Casimir bounds for Mn₁₀ as a 10-site fragment of the square lattice

Sites 1, 2, 5 are Mn⁴⁺ (s = 3/2); sites 3, 4, 6…10 are Mn³⁺ (s = 2). H = Σ J Sᵢ·Sⱼ over 11 bonds (model values, cm⁻¹):
J = 40 on 1–3, 2–3, 4–5, 5–8
J = 4 on 3–4, 4–7, 6–7, 6–9, 7–8, 7–10, 9–10
Bound E₀, the lowest of its 5,000,000 energies, by splitting H into solvable pieces.

Bounds, including those in the coupled state's steps, are rounded outwards (lower ones down, upper ones up). Gaps, the slack and its shares come from the printed numbers.

If H is a sum of pieces, E₀ is at least the sum of their lowest eigenvalues. S(A) sums the spins on the sites A, so S(A)² = Σ s(s+1) + 2Σ Sᵢ·Sⱼ. Two such spins of sizes a and b, coupled to c (written a ⊗ b → c), have S(A)·S(B) = [c(c+1) − a(a+1) − b(b+1)]/2. Images are under the 4 symmetries generated by (6 10) and (1 2).

Minimizing each bond, E₀ ≥ −4×40×(3/2)×(2 + 1) − 7×4×2×(2 + 1) = −888. That would need S₇·S(4,6,8,10) = −4×6 = −24, below its minimum −18.

A star is a site with some of its neighbours. A linear program shares the couplings among stars:
  4 S₇·S(4,6,8,10) ≥ −4×2×(8 + 1) = −72
  4 S₃·S(1,2,4) ≥ −4×2×(5 + 1) = −48
  36 S₃·S(1,2) ≥ −36×2×(3 + 1) = −288
  40 S₅·S(4,8) ≥ −40×(3/2)×(4 + 1) = −300
  4 S₉·S(6,10) ≥ −4×2×(4 + 1) = −40
Pairs in several pieces get their full J: 36 + 4 = 40 on 1–3. So E₀ ≥ −72 − 48 − 288 − 300 − 40 = −748. Bicliques such as S(4,8)·S(5,7) gain nothing.

Any state's mean energy bounds E₀ from above. A collinear state with 3, 5, 7, 9 down satisfies every bond and gives −4×120 − 7×16 = −592. In a coupled state Sᵢ acts as gᵢS(A) (projection theorem), with g = 1 at first. Joining A to B adds the energy K times the product S(A)·S(B), where K = Σ J gᵢgⱼ over the bonds between them:
  Align S(1,2) to 3: g = 1/2.
  Align S(4,8) to 4: g = 1/2.
  Align S(6,10) to 4: g = 1/2.
  S(4,8) with S₅, 4 ⊗ 3/2 → 5/2: product (8.75 − 20 − 3.75)/2 = −7.5, K = 2×40×(1/2) = 40, energy −300; g scales by (20 − 7.5)/8.75 = 10/7 and −3/7.
  S(1,2) with S₃, 3 ⊗ 2 → 1: product (2 − 12 − 6)/2 = −8, K = 2×40×(1/2) = 40, energy −320; g scales by (12 − 8)/2 = 2 and −1.
  S(6,10) with S₉, 4 ⊗ 2 → 2: product (6 − 20 − 6)/2 = −10, K = 2×4×(1/2) = 4, energy −40; g scales by (20 − 10)/6 = 5/3 and −2/3.
  S(4,5,8) with S(6,9,10), 5/2 ⊗ 2 → 9/2: product (24.75 − 8.75 − 6)/2 = 5, K = 0, energy 0; g scales by (8.75 + 5)/24.75 = 5/9 and 4/9.
  S(4,5,6,8,9,10) with S₇, 9/2 ⊗ 2 → 5/2: product (8.75 − 24.75 − 6)/2 = −11, K = 2×4×(25/63) + 2×4×(10/27) = 1160/189, energy < −67.51; g scales by (24.75 − 11)/8.75 = 11/7 and −4/7.
  S(1,2,3) with S(4…10), 1 ⊗ 5/2 → 7/2: product (15.75 − 2 − 8.75)/2 = 2.5, K = 4×(−1)×(275/441) = −1100/441, energy −2750/441.
So E₀ ≤ −300 − 320 − 40 − 67.51 − 2750/441 < −733.74, with S = 7/2.

method | certified E₀ | relative gap to −737.08
11 bonds | ≥ −888.00 | 20%
+ 24 stars | ≥ −748.00 | 1.5%
+ 2 bicliques | ≥ −748.00 | 1.5%
+ mixtures of S(A)², S(B)², S(A)·S(B) (1 s) | ≥ −748.00 | 1.5%
SDP, ⟨O†O⟩ ≥ 0 for O linear in the spins (30 moments, <0.1 s) | ≥ −926.95 | 26%
SDP, O quadratic (552 moments, 0.3 s) | ≥ −737.41 | 0.045%
collinear | ≤ −592.00 | 20%
coupled | ≤ −733.74 | 0.45%
matrix-product state (46 multiplets kept, S = 7/2, 1 s) | ≤ −737.08 | 0

Uncertified ⟨Sᵢ·Sⱼ⟩, averaged over images, in the matrix-product state (coupled state in brackets): −3.99 (−4.00) on 1–3, −2.43 (−1.56) on 3–4, −3.73 (−3.75) on 4–5, −4.28 (−4.37) on 4–7, −3.76 (−3.75) on 5–8, −4.39 (−4.07) on 6–7, −4.92 (−5.00) on 6–9, −4.31 (−4.37) on 7–8. The last split's slack, −737.08 + 748 = 10.92, divides among its pieces by how far their means in that state (from unrounded correlations) exceed their minima:
piece | mean | minimum | share with images
4 S₃·S(1,2,4) | −41.6 | −48 | 59%
4 S₇·S(4,6,8,10) | −69.5 | −72 | 23%
36 S₃·S(1,2) | −286.95 | −288 | 10%
4 S₉·S(6,10) | −39.37 | −40 | 6%
40 S₅·S(4,8) | −299.67 | −300 | 3%
Rounding makes the shares total 101%.